TM gap above band 4 of a rectangular photonic crystal of round rods, with plane group p2mm

Light in the plane of an infinite crystal obeys −∇²E = (2πν)² εE, for the field perpendicular to the plane, where ν is 1 over the vacuum wavelength. The cell is spanned by perpendicular vectors of lengths 1 and 1.5. With centres in fractional coordinates, ε = 9 in a disc of radius 0.12 centred at (0, 1/2); ε = 9 in a disc of radius 0.25 centred at (0, 0); and ε = 1 elsewhere. Bound max ν₄(k) and min ν₅(k) over the Brillouin zone.

Bounds, including that on |k|, are rounded outwards (lower ones down, upper ones up). So are the percentages that bound gap/midgap, which come from the printed bounds on ν.

Wave vectors are listed in the reciprocal basis, so exp(2πi G·r) is periodic for integers G = (h, j), and |G|² = h² + (4/9)j². The discs fill f = π×0.12²/1.5 ≈ 0.03016 and π×0.25²/1.5 ≈ 0.1309 of the cell. So ε has mean 2.288 and Fourier coefficients 8 × Σ f F S, where F = 2J₁(x)/x at x = 2π|G| × radius, and S is the mean of exp(−2πi G·r) over the centres. These are the first few, with each entry calculated from unrounded values:

G | G² | x | F | S | coefficient
(0, 1) | 4/9 | 0.50, 1.05 | 0.969, 0.869 | −1, 1 | 0.676
(1, 0) | 1 | 0.75, 1.57 | 0.931, 0.722 | 1, 1 | 0.980
(1, 1) | 13/9 | 0.91, 1.89 | 0.901, 0.616 | −1, 1 | 0.428
(0, 2) | 16/9 | 1.01, 2.09 | 0.879, 0.543 | 1, 1 | 0.781
(1, 2) | 25/9 | 1.26, 2.62 | 0.815, 0.356 | 1, 1 | 0.569
(2, 0) | 4 | 1.51, 3.14 | 0.741, 0.181 | 1, 1 | 0.369
(0, 3) | 4 | 1.51, 3.14 | 0.741, 0.181 | −1, 1 | 0.011

Write [g] for a function's matrix in the kept plane waves. Ritz's method, with [ε], gives upper bounds. By Cauchy–Schwarz, multiplication by a positive g is at least the operator that is [1/g]⁻¹ on those waves and 0 on the rest. Apply that to g = c − ε, with a constant c > 9. The omitted waves then decouple and see ε = c. So replacing [ε] by c − [1/g]⁻¹ gives lower bounds, so long as each omitted wave has |k + G|² ≥ cν².

Symmetry and time reversal leave 1/4 of the zone, a quadrilateral with corners Γ = (0, 0), Y = (0, 1/2), X = (1/2, 0) and S = (1/2, 1/2). There |k| ≤ 0.601, so c = (least omitted |G| − 0.601)²/0.71², rounded down, serves up to ν = 0.71. Where a coarse search puts the edges:

waves | next G² | c | ν₄ at S | ν₅ at S | time
15 | 4 | 3.88 | ≤ 0.582, no lower bound | ≤ 0.587, no lower bound | 4 ms
47 | 97/9 | 14.2 | [0.509, 0.538] | [0.561, 0.578] | 10 ms
133 | 256/9 | 44.4 | [0.5307, 0.5343] | [0.5744, 0.5760] | 37 ms
349 | 676/9 | 129 | [0.53319, 0.53386] | [0.57541, 0.57572] | 0.3 s

With 349 waves, the symmetry points and corners have:

k | vacuum ν² | ν₄ | ν₅
Γ | 0, 4/9 (×2), 1 (×2) | [0.528, 0.530] | [0.651, 0.652]
Y | 1/9 (×2), 1 (×2), 10/9 (×4) | [0.529, 0.530] | [0.647, 0.648]
X | 1/4 (×2), 25/36 (×4) | [0.498, 0.500] | [0.635, 0.636]
S | 13/36 (×4), 5/4 (×4) | [0.533, 0.534] | [0.575, 0.576]

The quadratic form is convex in k. So on a triangle, the top Ritz value in the centre's four lowest states is greatest at a corner, and bounds ν₄ from above. Five triangles give ν₄ ≤ 0.5678:

corners | its ν there
Γ, Y, (1/4, 1/4) | 0.5425, 0.5524, 0.5176
Γ, (1/4, 0), (1/4, 1/4) | 0.5551, 0.4851, 0.5200
(1/4, 0), X, (1/4, 1/4) | 0.4862, 0.5142, 0.5156
(1/4, 1/4), Y, S | 0.5208, 0.5678, 0.5510
(1/4, 1/4), X, S | 0.5196, 0.5116, 0.5558

For ν₅, take the lower-bound form, replace it by its tangent in k at the centre, and add a large penalty, of rank four, on its own four lowest states there. The least eigenvalue is then at most ν₅², and concave in k, so it's least at a corner. Five triangles give ν₅ ≥ 0.5288:

corners | its ν there
Γ, Y, (1/4, 1/4) | 0.6309, 0.6161, 0.6351
Γ, X, (1/4, 1/4) | 0.5986, 0.5639, 0.6488
(1/4, 1/4), Y, (1/4, 1/2) | 0.6405, 0.6199, 0.6457
(1/4, 1/4), (1/4, 1/2), S | 0.6410, 0.6424, 0.5288
(1/4, 1/4), X, S | 0.6278, 0.6078, 0.5298

Now bisect the worst cell repeatedly, each half keeping its parent's bound if that is better.

triangles | max ν₄ ≤ | min ν₅ ≥ | gap/midgap ≥ | time
2 + 2 | 0.5920 | 0.4378 | not proved | 0.1 s
5 + 5 | 0.5678 | 0.5288 | not proved | 0.5 s
20 + 20 | 0.5381 | 0.5748 | 6.5% | 2.3 s
80 + 80 | 0.5339 | 0.5754 | 7.4% | 8.9 s

So 0.5339 < ν < 0.5754 has no TM mode. Conversely ν₄ ≥ 0.53319 at S and ν₅ ≤ 0.57572 there too, which encloses both edges and limits the ratio to 7.7%. Before rounding, the cutoff's uncertainty in those two levels makes up nearly all of the enclosures' combined width. Those two Ritz states hold 92% and 14% of their electric energy where ε = 9.

With 147 waves and other sizes:

radius | max ν₄ | min ν₅
0.105, 0.235 | [0.557, 0.563] | [0.583, 0.586]
0.115, 0.245 | [0.538, 0.544] | [0.577, 0.580]
0.125, 0.255 | [0.521, 0.526] | [0.569, 0.572]
0.135, 0.265 | [0.505, 0.511] | [0.560, 0.563]

Raising ε anywhere lowers every frequency, so 0.544 < ν < 0.569 stays free of TM modes even if each radius errs independently by up to 0.005.